Interstitial ordering on the pyrochlore lattice, with a hard core, V₅, V₆, V₇ and V₇′

The infinite pyrochlore lattice has sites (0,0,0), (1,1,0), (1,0,1), (0,1,1), repeated with periods (2,2,0), (2,0,2) and (0,2,2), with metric R² = x² + y² + z². Each site has an occupation n = 0 or 1, and H = Σ V nᵢnⱼ, counting each pair once, with couplings labelled by symmetry class. No two particles may form a pair of class 1, 2, 3, 3′ or 4. The particles model guest atoms in the octahedral sites of a spinel framework, ignoring any lower symmetry of the host.

class | R² | example | pairs per site
1 | 2 | (0,0,0) to (1,1,0) | 3
2 | 6 | (0,0,0) to (2,−1,1) | 6
3 | 8 | (0,0,0) to (−2,2,0), no site at its midpoint | 3
3′ | 8 | (0,0,0) to (2,2,0), a site at its midpoint | 3
4 | 10 | (0,0,0) to (−3,1,0) | 6
5 | 14 | (0,0,0) to (3,2,1) | 12
6 | 16 | (0,0,0) to (4,0,0) | 3
7 | 18 | (0,0,0) to (4,1,1) | 6
7′ | 18 | (0,0,0) to (3,3,0) | 3

Bound the least energy per site E₀ at each filling θ from 0 to close packing, for (V₅, V₆, V₇, V₇′) = (−12, 3, 10, 9), (3, −2, 1, 2), (3, −2, −2, 1) and (6, 1, 3, 5).

With spatial averages θ = ⟨n⟩ and P = ⟨nᵢnⱼ⟩, the energy per site is E = 12V₅P₅ + 3V₆P₆ + 6V₇P₇ + 3V₇′P₇′. An inequality that holds in every state of a small cluster can be averaged over all the cluster's symmetry images. That makes it a linear constraint on these moments in any configuration, periodic or not. Below, a, b, c, … are the values on a cluster's sites, in order, and brackets give the classes of their pairs. Coexisting domains of two structures attain the chord between their points (θ, E). Kanamori's method proves a chord to be E₀ by writing E minus the chord as a sum of nonnegative terms.

For (−12, 3, 10, 9), E = −144P₅ + 9P₆ + 60P₇ + 27P₇′. A search of periodic cells suggests these structures, with moments (θ, P₅, P₆, P₇, P₇′):
I: the empty lattice; (0, 0, 0, 0, 0); E = 0
II: particles only at (0,0,0), (1,2,3), with periods (2,4,−2), (−2,4,2), (2,0,6) (32-site cell); (1/16, 1/96, 0, 0, 0); E = −3/2
III: particles only where 3x + 2z ≡ 0 mod 13 (52-site cell); (1/13, 1/78, 1/39, 0, 0); E = −21/13
IV: particles only where 3x − z ≡ 0 mod 12 (24-site cell); (1/12, 1/72, 1/18, 0, 0); E = −3/2

On the 7-site cluster a (1,1,0), b (2,2,0), c (1,0,1), d (3,2,1), e (2,0,2), f (3,1,2), g (0,3,3) [ab, ac, ad, ae, af, bc, bd, be, bf, cd, ce, cf, de, df, ef excluded; ag, bg, cg, dg, eg, fg in class 5], the integer N = a+b+c+d+e+f−g has ⟨N⟩ = 5θ and ⟨N²⟩ = 7θ − 12P₅, so N(N−1) ≥ 0 gives L₁ = θ − 6P₅ ≥ 0.
Chord I–II is exact, as E + 24θ = 24L₁ + 9P₆ + 60P₇ + 27P₇′ ≥ 0.
On the 18-site cluster a (2,0,−2), b (3,1,−2), c (3,0,−1), d (2,1,−1), e (3,−1,0), f (0,0,0), g (4,0,0), k (1,1,0), l (2,2,0), m (3,3,0), o (2,−1,1), p (1,0,1), r (0,1,1), s (4,1,1), t (3,2,1), u (2,3,1), v (2,0,2), w (3,1,2) [120 pairs excluded; am, ar, as, at, bf, bo, bp, bu, cr, cu, er, ft, fu, fw, gu, mp, mr, mv in 5; av, bw, em, fg, ou, rs in 6; aw, bv, eu, fs, gr, mo in 7; au, br, fm in 7′], N = a+b+c+d+e+f+g+k+l+m+o+p+r+s+t+u+v+w has ⟨N⟩ = 18θ and ⟨N²⟩ = 18θ + 36P₅ + 12P₆ + 12P₇ + 6P₇′, so (N−1)(N−2) ≥ 0 gives L₂ = 1 − 18θ + 18P₅ + 6P₆ + 6P₇ + 3P₇′ ≥ 0.
Chord II–III is not proved: E − (−8θ − 16/15) = (136/5)L₁ + (16/15)L₂ + (13/5)P₆ + (268/5)P₇ + (119/5)P₇′ ≥ 0 falls 1/15 short, at moments (1/15, 1/90, 0, 0, 0) for which no structure was found.
On a (2,0,−2), b (3,0,−1), c (2,1,−1), d (2,−2,0), e (3,−1,0), f (0,0,0), g (4,0,0), k (1,1,0), l (2,2,0), m (2,−1,1), o (1,0,1), p (4,1,1), r (3,2,1), s (2,0,2), t (3,1,2) [93 pairs excluded; ap, ar, dp, dt, fr, ft in 5; as, dl, fg in 6; at, dr, fp in 7], N = a+b+c+d+e+f+g+k+l+m+o+p+r+s+t has ⟨N⟩ = 15θ and ⟨N²⟩ = 15θ + 12P₅ + 6P₆ + 6P₇, so (N−1)(N−2) ≥ 0 gives L₃ = 1 − 15θ + 6P₅ + 3P₆ + 3P₇ ≥ 0.
Chord III–IV is exact, as E − (18θ − 3) = 27L₁ + 3L₃ + 51P₇ + 27P₇′ ≥ 0.
On a (1,1,0), b (2,2,0), c (1,0,1), d (0,1,1), e (3,2,1), f (2,3,1), g (2,0,2), k (3,1,2), l (0,2,2), m (1,3,2), o (2,1,3), p (1,2,3) [all pairs excluded], only one particle fits, so L₄ = 1 − 12θ ≥ 0.
Also 1/12 − θ = (1/12)L₄, so IV is close-packed.

A linear program at fixed θ also bounds E₀, starting from the range that the one-site moment leaves each term alone (Fréchet's inequalities). The table gives its bound at the θ of II, III and IV as larger clusters are admitted, and the worst gap there, relative to |E| = 21/13 of III.

θ | 1/16 | 1/13 | 1/12 | gap
each term alone (Fréchet) | −9 | −144/13 | −12 | 650%
plus L on ≤ 7 sites | −3/2 | −24/13 | −2 | 31%
plus L on ≤ 12 sites | −3/2 | −24/13 | −2 | 31%
plus L on ≤ 15 sites | −3/2 | −21/13 | −3/2 | 0
plus L on ≤ 18 sites | −3/2 | −21/13 | −3/2 | 0

For (3, −2, 1, 2), E = 36P₅ − 6P₆ + 6P₇ + 6P₇′. The candidates are:
I: θ = 0, E = 0
V: particles only at (1,0,1), with periods (4,0,0), (0,4,0), (0,0,4) (16-site cell); (1/16, 0, 1/16, 0, 0); E = −3/8
IV: θ = 1/12, E = 1/6

On a (3,0,−1), b (2,1,−1), c (2,−2,0), d (3,−1,0), e (0,0,0), f (4,0,0), g (1,1,0), k (2,2,0), l (3,−2,1), m (0,1,1), o (4,1,1), p (3,2,1), r (3,1,2), s (3,0,3), t (2,1,3), add these lines, whose means follow the arrows:
  c + e + l + m + s + t → 6θ
  −(cm + cr + cs + dm + dt + el + er + et + gl + gs + lt + ms) → −12P₅
  −(as + bt + ck + ef + lp + mo) → −6P₆
  −(at + bs + cp + eo + fm + kl) → −6P₇
  −2(ct + es + lm) → −6P₇′
Over 57 allowed states the least sum is 0, so L₅ = θ − 2P₅ − P₆ − P₇ − P₇′ ≥ 0.
Chord I–V is exact, as E + 6θ = 6L₅ + 48P₅ + 12P₇ + 12P₇′ ≥ 0.
On a (0,0,0), b (1,1,0), c (2,2,0), d (3,3,0), e (1,0,1), f (0,1,1), g (3,2,1), k (2,3,1), l (2,0,2), m (3,1,2), o (0,2,2), p (1,3,2), r (3,0,3), s (2,1,3), t (1,2,3), u (0,3,3) [90 pairs excluded; ag, ak, am, ap, as, at, br, bu, cr, cu, de, df, dl, do, ds, dt, eu, fr, gu, kr, lu, mu, or, pr in 5; ad, ar, au, dr, du, ru in 7′], N = a+b+c+d+e+f+g+k+l+m+o+p+r+s+t+u has ⟨N⟩ = 16θ and ⟨N²⟩ = 16θ + 48P₅ + 12P₇′, so (N−1)(N−2) ≥ 0 gives L₆ = 1 − 16θ + 24P₅ + 6P₇′ ≥ 0.
Chord V–IV is exact, as E − (26θ − 2) = 6L₅ + 2L₆ + 12P₇ ≥ 0.
So at chemical potential μ the ground state has θ = 1/16 for −6 < μ < 26.

For (3, −2, −2, 1), E = 36P₅ − 6P₆ − 12P₇ + 3P₇′. The candidates are:
I: θ = 0, E = 0
V: θ = 1/16, E = −3/8
VI: particles only where 4x + z ≡ 0 mod 15 (60-site cell); (1/15, 0, 1/45, 1/45, 1/90); E = −11/30
IV: θ = 1/12, E = 1/6

On a (0,−1,−1), b (1,2,−1), c (0,0,0), d (4,0,0), e (0,1,1), f (1,−1,2) [ab, ac, ae, af, bc, be, ce, cf, ef excluded; bd, df in 5; cd in 6; ad, de in 7], ⟨d(1−a)(1−c)(1−e)(1−f) + d(1−a)(1−b)(1−c)(1−e)⟩ = 2θ − 2P₅ − 2P₆ − 4P₇, so L₇ = θ − P₅ − P₆ − 2P₇ ≥ 0.
Chord I–V is exact, as E + 6θ = 6L₇ + 42P₅ + 3P₇′ ≥ 0.
Chord V–VI is exact, as E − (2θ − 1/2) = (1/2)L₆ + 6L₇ + 30P₅ ≥ 0.
On a (3,0,−1), b (2,1,−1), c (1,2,−1), d (3,−1,0), e (0,0,0), f (4,0,0), g (1,1,0), k (2,2,0), l (3,3,0), m (2,−1,1), o (1,0,1), p (0,1,1), r (4,1,1), s (3,2,1), t (1,−1,2), u (2,0,2), v (3,1,2), w (0,2,2), β (4,2,2), γ (3,0,3), add:
  p − (a + b + c + d + e + f + g + k + m + o + s + t + u + v) → −13θ
  at + aβ + bt + bβ + cd + cf + cm + cu + cv + dβ + es + ev + ft + kt + mβ + st − (lp + pγ) → 14P₅
  ef − wβ − 2pr → −2P₆
  −(fp + rw) − 2pβ → −4P₇
  ct → P₇′
Over 98 allowed states the least sum is −1, so L₈ = 1 − 13θ + 14P₅ − 2P₆ − 4P₇ + P₇′ ≥ 0.
Chord VI–IV is not proved: E − (32θ − 187/74) = (7/74)L₆ + (42/37)L₇ + (90/37)L₈ + (30/37)P₅ ≥ 0 falls 1/37 short, at moments (5/74, 0, 3/74, 1/74, 1/74) for which no structure was found.
So θ = 1/16 for −6 < μ < 2. This leaves out the structures next to an unproved chord. At θ = 1/16 the linear program's bound, with Fréchet's inequalities always kept, drops from −3/8 to −51/88 without L₇. No other single L matters there.

For (6, 1, 3, 5), E = 72P₅ + 3P₆ + 18P₇ + 15P₇′. The candidates are:
I: θ = 0, E = 0
VII: particles only where 3x + 5y − z ≡ 2 mod 24 (24-site cell); (1/24, 0, 0, 0, 0); E = 0
VIII: particles only where 5x − z ≡ 0 mod 18 (36-site cell); (1/18, 0, 1/54, 0, 0); E = 1/18
IX: particles only at (0,1,1), with periods (4,0,0), (0,4,0), (2,2,4) (16-site cell); (1/16, 0, 1/24, 0, 0); E = 1/8
IV: θ = 1/12, E = 7/6

Chord I–VII is exact, as E = 72P₅ + 3P₆ + 18P₇ + 15P₇′ ≥ 0.
On a (2,0,−2), b (3,0,−1), c (2,1,−1), d (1,2,−1), e (2,−2,0), f (3,−1,0), g (0,0,0), k (4,0,0), l (1,1,0), m (2,2,0), o (3,3,0), p (2,−1,1), r (1,0,1), s (0,1,1), t (4,1,1), u (3,2,1), v (2,3,1), w (1,−1,2), β (2,0,2), γ (3,1,2), ζ (4,2,2), η (3,0,3), κ (2,1,3), add:
  −(b + c + d + f + g + k + l + m + o + p + r + s + t + u + v + w + β + γ + η + κ) → −20θ
  bs + bv + bw + cw + df + dk + dp + dt + dβ + dγ + fs + fκ + gu + gv + gγ + gκ + kv + kw + kκ + lη + mw + mη + or + os + oβ + oκ + sη + tw + uw + vη → 30P₅
  bη + cκ + fo + gk + pv + st → 6P₆
  bκ + cη + dκ + fv + gt + ks + op + sζ + vw → 9P₇
  dw + dζ + go + gη + oη + wζ → 6P₇′
  dη + ow − (aζ + eζ) → 0, in a further class 9″, with R² = 24
Over 157 allowed states the least sum is −1, so L₉ = 1 − 20θ + 30P₅ + 6P₆ + 9P₇ + 6P₇′ ≥ 0.
Chord VII–VIII is not proved: E − (4θ − 1/5) = (1/5)L₉ + 66P₅ + (9/5)P₆ + (81/5)P₇ + (69/5)P₇′ ≥ 0 falls 1/30 short, at moments (1/20, 0, 0, 0, 0) for which no structure was found.
Chord VIII–IX is exact, as E − (10θ − 1/2) = (1/2)L₉ + 57P₅ + (27/2)P₇ + 12P₇′ ≥ 0.
On a (2,1,−1), b (0,0,0), c (1,1,0), d (2,2,0), e (3,3,0), f (2,−1,1), g (1,0,1), k (0,1,1), l (4,1,1), m (3,2,1), o (2,3,1), p (2,0,2), r (3,1,2), s (0,2,2), t (1,3,2), u (3,0,3), v (2,1,3), w (1,2,3), add:
  −(a + b + c + d + e + f + g + k + l + m + o + p + r + s + t + u + v + w) → −18θ
  as + at + bm + bo + br + bt + bv + bw + cu + du + eg + ek + ep + es + ev + ew + fs + fw + ku + lt + lw + ou + su + tu → 24P₅
  av + fo + kl → 3P₆
  au + aw + bl + ef + ft + ls → 6P₇
  be + bu + eu → 3P₇′
Over 68 allowed states the least sum is −1, so L₁₀ = 1 − 18θ + 24P₅ + 3P₆ + 6P₇ + 3P₇′ ≥ 0.
Chord IX–IV is exact, as E − (50θ − 3) = 2L₆ + L₁₀ + 12P₇ ≥ 0.
So θ = 1/16 for 10 < μ < 50. This leaves out the structures next to an unproved chord.

The searches whose results were kept took 1 s, with candidate clusters and inequalities already listed.